Extinction rate of a population with threshold infection and erosion

Each site of an infinite chain is empty (0) or holds a particle (1). Strings of adjacent sites change as follows:
1 → 0 at rate 1
100 → 110, 001 → 011 and 101 → 111 at rate 0.25 each
10 → 00 and 01 → 00 at rate 0.75 each
Bound the gap α above the empty state: the supremum of the rates at which the mean particle number decays exponentially from every finite start.

Bounds are rounded outwards (lower ones down, upper ones up). Percentages come from the printed bounds.

Let [w] count the occurrences of a pattern w, with * for any site, and let a prime denote the expected rate of change. Empty sites can be eliminated, as in [10] = [1] − [11]. Then
[1]′ = −2[1] + [11] − 0.25[1*1] + 0.25[111]
[11]′ = 0.5[1] − 4[11] + 1.5[111]
[111]′ = 0.5[11] + 0.25[1*1] − 5.25[111] + 1.5[1111]

Lower bounds. These equations need not close. It is enough to find a combination F, at least a multiple of the particle number, with F′ ≤ −γF in every finite configuration; then α ≥ γ.
- F = [1] has F′ = −2[1] + [11] − 0.25[1*1] + 0.25[111]. On the configurations 1, 11, 101, 111, 1001, 1011, 1101, 1111, −F′/F is 2.00, 1.50, 2.13, 1.33, 2.00, 1.75, 1.75, 1.25. In general −F′ − F = [01] + 0.25[101] ≥ 0, so α ≥ 1.
- F = [1] + [11] has F′ = −1.5[1] − 3[11] − 0.25[1*1] + 1.75[111]. On the configurations 1, 11, 101, 111, 1001, 1011, 1101, 1111, −F′/F is 1.50, 2.00, 1.63, 1.80, 1.50, 1.94, 1.94, 1.71. In general −F′ − 1.5F = 1.5[011] + 0.25[101] ≥ 0, so α ≥ 1.5.
- F = 2[1] + [11] + [111] has F′ = −3.5[1] − 1.5[11] − 0.25[1*1] − 3.25[111] + 1.5[1111]. On the configurations 1, 11, 101, 111, 1001, 1011, 1101, 1111, −F′/F is 1.75, 1.70, 1.81, 1.89, 1.75, 1.75, 1.75, 1.85. In general −F′ − 1.7F = 0.1[010] + 0.25[101] + 0.2[111] + 1.5[0111] ≥ 0, so α ≥ 1.7.

Upper bounds. Ending the process once its particles span more than 3 sites only speeds the decay. The shapes 1, 11, 101, 111 then have the generator G = [[−3,0.5,0,0], [3.5,−4,0,0.5], [5,0,−5.75,0.25], [0,3.5,1,−5]]. The vector f = (16, 37, 23, 48) has −Gf = (29.5, 68, 40.25, 87.5) ≤ 1.85f, so α ≤ 1.85. Widths 2, 4, 6, 9, 12 with f optimized give 2.09, 1.774, 1.75368, 1.75273, 1.75272 (the last in 4 s).

An F with F′ ≥ −γF likewise gives α ≤ γ. Linear programs over the patterns up to each length, verified in integers, give:
length | α ≥ | α ≤ | seconds
1 | 1.00 | 2.25 | 0.2
2 | 1.50 | 1.95 | 0.2
3 | 1.731 | 1.782 | 0.2
4 | 1.75192 | 1.7581 | 0.3
5 | 1.75269 | 1.7539 | 0.3
6 | 1.75270 | 1.75297 | 0.7
8 | 1.75270 | 1.75274 | 22

So 1.75270 ≤ α ≤ 1.75272, a width of 0.0011% of the upper bound. Counts of single sites reach 57% of the upper bound.